Anticommuting sets for a compass model in a field on an infinite decorated chain of three sites per cell

Each site has a spin ½ with Pauli matrices X, Y, Z, and a string is a product of these. H is the sum of h over all shifts of the site numbers by multiples of 3. Enclose the ground-state energy per cell, e₀, for
  (a) h = X₁X₃ − X₁X₅ − Y₂Y₃ + 3Z₂Z₆ − Z₃Z₅ − X₃X₆ − Y₁ − Y₂ − Y₃
  (b) h = −X₁X₃ − Z₁Z₅ − X₂X₃ − Y₂Y₆ − Z₃Z₅ − Z₃Z₆ − 2X₁ − 2X₂ − 2X₃

Bounds are rounded outwards (lower ones down, upper ones up). Percentages come from the rounded numbers as printed.

(a) Giving each term its own lowest eigenvalue, e₀ ≥ −11. After averaging the state over shifts, a string and its shifts have the same mean. These terms anticommute:
  X₁X₃ with Y₂Y₃, Z₃Z₅, Y₁, Y₃
  X₁X₅ with Z₃Z₅, Y₁, Y₅Y₆, Z₅Z₉, Y₅
  Y₂Y₃ with Z₂Z₆, Z₃Z₅, X₃X₆
  Z₂Z₆ with X₃X₆, Y₂, X₄X₆, Y₅Y₆, X₆X₉, Y₆
  Z₃Z₅ with X₃X₆, Y₃, Y₅Y₆, Y₅
  X₃X₆ with Y₃, Y₅Y₆, Z₆Z₈, Y₆
A sum Σ aP of mutually anticommuting strings squares to Σ a², so it is at least −√(Σ a²). Splitting the terms into such groups,
  X₁X₃ − Y₃ − Z₃Z₅ ≥ −√(1 + 1 + 1) = −√3
  −Y₂Y₃ − X₃X₆ ≥ −√(1 + 1) = −√2
  −X₁X₅ − Y₅ + 3Z₅Z₉ ≥ −√(1 + 1 + 9) = −√11
  −Y₁ ≥ −1
and e₀ ≥ −1 − √2 − √3 − √11 ≥ −7.4629.

Putting a = ⟨P⟩ gives Σ⟨P⟩² ≤ 1 on any such set. These inequalities can be added with weights, even where the sets overlap. The weighted sets
  2 × {X₁X₃, Y₁}
  1 × {X₁X₅, Y₁}
  4 × {X₁X₅, Z₃Z₅, Y₅}
  5 × {Y₂Y₃, Z₂Z₆, X₃X₆}
  1 × {Z₂Z₆, X₃X₆, Y₆}
  4 × {Z₂Z₆, X₄X₆, Y₆}
  1 × {X₁X₅, Z₅Z₉, Y₅}
add up to 6⟨X₁X₃⟩² + 6⟨X₁X₅⟩² + 5⟨Y₂Y₃⟩² + 11⟨Z₂Z₆⟩² + 4⟨Z₃Z₅⟩² + 6⟨X₃X₆⟩² + 3⟨Y₁⟩² + 5⟨Y₂⟩² + 5⟨Y₃⟩² ≤ 18. By Cauchy–Schwarz, with each squared coupling divided by its coefficient in that sum,
  ⟨h⟩² ≤ 18·(1/6 + 1/6 + 1/5 + 9/11 + 1/4 + 1/6 + 1/3 + 1/5 + 1/5) = 4953/110,
so e₀ ≥ −6.7103.

For an upper bound, start from the uniform mixture with Y₁ = Z₃Z₅ = 1, Z₂Z₆ = −1, repeated every three sites. With c = cos θ and s = sin θ, U = exp(iθG/2) has U†PU = cP + i·sPG if P anticommutes with G. Apply U, with all its repeats, in turn for
  G = X₂Z₆, c₁ = 24/25, s₁ = −7/25
  G = Z₂X₆, c₂ = 24/25, s₂ = −7/25
  G = Z₁X₃, c₃ = 40/41, s₃ = −9/41
Only products of the fixed strings have nonzero means in the starting state, so ⟨X₁X₃⟩ = s₃ = −9/41, ⟨X₁X₅⟩ = ⟨X₃X₆⟩ = 0, ⟨Y₂Y₃⟩ = c₁s₁c₂s₂c₃ = 225792/3203125, ⟨Z₂Z₆⟩ = −c₁c₂c₃ = −4608/5125, ⟨Z₃Z₅⟩ = c₁c₂c₃ = 4608/5125, ⟨Y₁⟩ = c₃ = 40/41, ⟨Y₂⟩ = −s₁c₂ = 168/625, ⟨Y₃⟩ = −c₁s₂c₃ = 1344/5125. This gives ⟨h⟩ = −9/41 − 225792/3203125 + 3·(−4608/5125) − 4608/5125 − 40/41 − 168/625 − 1344/5125 ≤ −5.3931.

Hence −6.7103 ≤ e₀ ≤ −5.3931, a gap of 24% of the trial energy's depth below the spectrum's mean (at 0). A ring of 12 sites gives −5.827 (uncertified).

(b) Term by term, e₀ ≥ −12. These terms anticommute:
  X₁X₃ with Z₁Z₅, Z₃Z₅, Z₃Z₆
  Z₁Z₅ with X₁, X₅X₆, Y₅Y₉, X₅
  X₂X₃ with Y₂Y₆, Z₃Z₅, Z₃Z₆
  Y₂Y₆ with Z₃Z₆, X₂, X₄X₆, X₅X₆, Z₆Z₈, Z₆Z₉, X₆
  Z₃Z₅ with X₃, X₅X₆, Y₅Y₉, X₅
  Z₃Z₆ with X₃, X₄X₆, X₅X₆, X₆
Grouping the terms,
  −2X₁ − Z₁Z₅ ≥ −√(4 + 1) = −√5
  −2X₃ − Z₃Z₆ ≥ −√(4 + 1) = −√5
  −2X₅ − Z₃Z₅ − Y₅Y₉ ≥ −√(4 + 1 + 1) = −√6
  −X₁X₃ − X₂X₃ ≥ −2 (term by term)
and e₀ ≥ −2 − 2√5 − √6 ≥ −8.9217.

The weighted sets
  4 × {Z₁Z₅, X₁}
  2 × {X₂X₃, Y₂Y₆, Z₃Z₆}
  3 × {Y₂Y₆, Z₃Z₆, X₆}
  2 × {Y₂Y₆, X₄X₆, Z₆Z₈}
  1 × {Y₂Y₆, Z₆Z₈, X₆}
  1 × {Z₁Z₅, Y₅Y₉, X₅}
  3 × {Z₃Z₅, Y₅Y₉, X₅}
add up to 2⟨X₁X₃⟩² + 5⟨Z₁Z₅⟩² + 2⟨X₂X₃⟩² + 12⟨Y₂Y₆⟩² + 6⟨Z₃Z₅⟩² + 5⟨Z₃Z₆⟩² + 4⟨X₁⟩² + 4⟨X₂⟩² + 4⟨X₃⟩² ≤ 16. By Cauchy–Schwarz,
  ⟨h⟩² ≤ 16·(1/2 + 1/5 + 1/2 + 1/12 + 1/6 + 1/5 + 4/4 + 4/4 + 4/4) = 372/5,
so e₀ ≥ −8.6256.

For an upper bound, take the state (unnormalized, with Z = 1 on ↑), repeated every three sites:
  7|↑↑↑⟩ + 5|↑↑↓⟩ + 6|↑↓↑⟩ + 6|↑↓↓⟩ + 6|↓↑↑⟩ + 6|↓↑↓⟩ + 5|↓↓↑⟩ + 7|↓↓↓⟩ on sites 1, 3 and 5, with ⟨X₁⟩ = ⟨X₃⟩ = 72/73, ⟨Y₃⟩ = ⟨Z₃⟩ = ⟨Y₅⟩ = 0, ⟨X₅⟩ = ⟨X₁X₃⟩ = 71/73, ⟨Z₁Z₅⟩ = ⟨Z₃Z₅⟩ = 12/73
A term's mean is the product of its parts' means in the blocks. This gives ⟨h⟩ = −71/73 − 12/73 − (71/73)·(72/73) − 12/73 − 2·(72/73) − 2·(71/73) − 2·(72/73) ≤ −8.1510.

Hence −8.6256 ≤ e₀ ≤ −8.1510, a gap of 5.8% of the trial energy's depth below the spectrum's mean (at 0). A ring of 12 sites gives −8.289.